Nucleation of superconductivity in a film in a stepped magnetic field

The linearized Ginzburg–Landau operator H = −∂²/∂x² + (−i∂/∂y − A(x))² + V(x) acts in the continuum strip, with ∂ψ/∂x = 0 at x = 0 and ∂ψ/∂x = −½ψ at x = 4.5. The field B = A′ is 2 for 0 < x < 2, 0.5 for 2 < x < 3.5 and 1 for 3.5 < x < 4.5, and A(0) = 0. V is 0.5 for 2 < x < 3.5, and otherwise 0. Enclose E, the bottom of the spectrum.

Bounds are rounded outwards (lower ones down, upper ones up), and the parabolas' minima are rounded down. Gaps come from the printed numbers.

Here A = 2x, ½x + 3 and x + 1.25 in turn. For ψ = e^(iky)f(x), the potential for f is (A − k)² + V, with lowest level E(k).

From above, take f = −7 + 8x − x² on 1 < x < 4.5, and 0 elsewhere.
x | ∫f² | ∫f′² | ∫Af² | ∫A²f²
1 to 2 | 46/5 | 76/3 | 479/15 | 11792/105
2 to 3.5 | 12903/160 | 21/2 | 91599/256 | ≈1590.95
3.5 to 4.5 | 6361/80 | 1/3 | 133581/320 | ≈2198.09
The best k is ⟨A⟩ ≈ 4.76618, with energy 0.2136 + 23.0363 − 22.7165 + 0.4641 (the last from V and the boundary), so E ≤ 0.998.

A ranges from 0 to 5.75, and beyond those k the potential only rises. In between, E(k) − k² is a minimum of functions linear in k, so it's concave and lies above its chords. Fine step potentials bound E(k) at each node:
k | E(k) ≥ | parabola below E back to the last node (rounded) | its minimum
0 | 1.999 | – | –
1.5 | 1.265 | k² − 1.9893k + 1.9990 | 1.009 at 0.99
3 | 1.719 | k² − 4.1973k + 5.3110 | 0.906 at 2.10
4 | 1.214 | k² − 7.5050k + 15.2340 | 1.152 at 3.75
4.4 | 1.009 | k² − 8.9125k + 20.8640 | 1.009 at 4.4
4.7 | 0.921 | k² − 9.393333k + 22.979667 | 0.920 at 4.70
4.9 | 0.910 | k² − 9.6550k + 24.2095 | 0.904 at 4.83
5.1 | 0.947 | k² − 9.8150k + 24.9935 | 0.909 at 4.91
5.75 | 1.457 | k² − 10.0654k + 26.2705 | 0.947 at 5.1
The weakest stretch, 4.7 to 4.9, gives E ≥ 0.904.

Finite elements at k = 4.849 give E ≤ 0.909433. Adding nodes where the bound is weakest, with each E(k) bounded to five places:
nodes | weakest k | lower | gap/max abs(B) | seconds
2 | 2.92 | −6.6 | 3.8 | 0.1
4 | 4.42 | −0.4 | 0.65 | 0.2
7 | 4.75 | 0.887 | 0.011 | 0.3
11 | 4.86 | 0.90892 | 2.6e-4 | 0.4
14 | 4.85 | 0.909372 | 3.1e-5 | 0.5
With 14 nodes, the parabolas stay above the unrounded upper bound outside [4.83, 4.86], so any minimizing k lies there.

At k = 4.849, ⟨x⟩ ≈ 3.47, ⟨(A − k)²⟩ ≈ 0.239 and E″ ≈ 1.1, and the regions hold 0.0233, 0.4478 and 0.5289 of the state (uncertified). The commutator bound H ≥ B + V ≥ 1 is false here, as it omits a boundary term.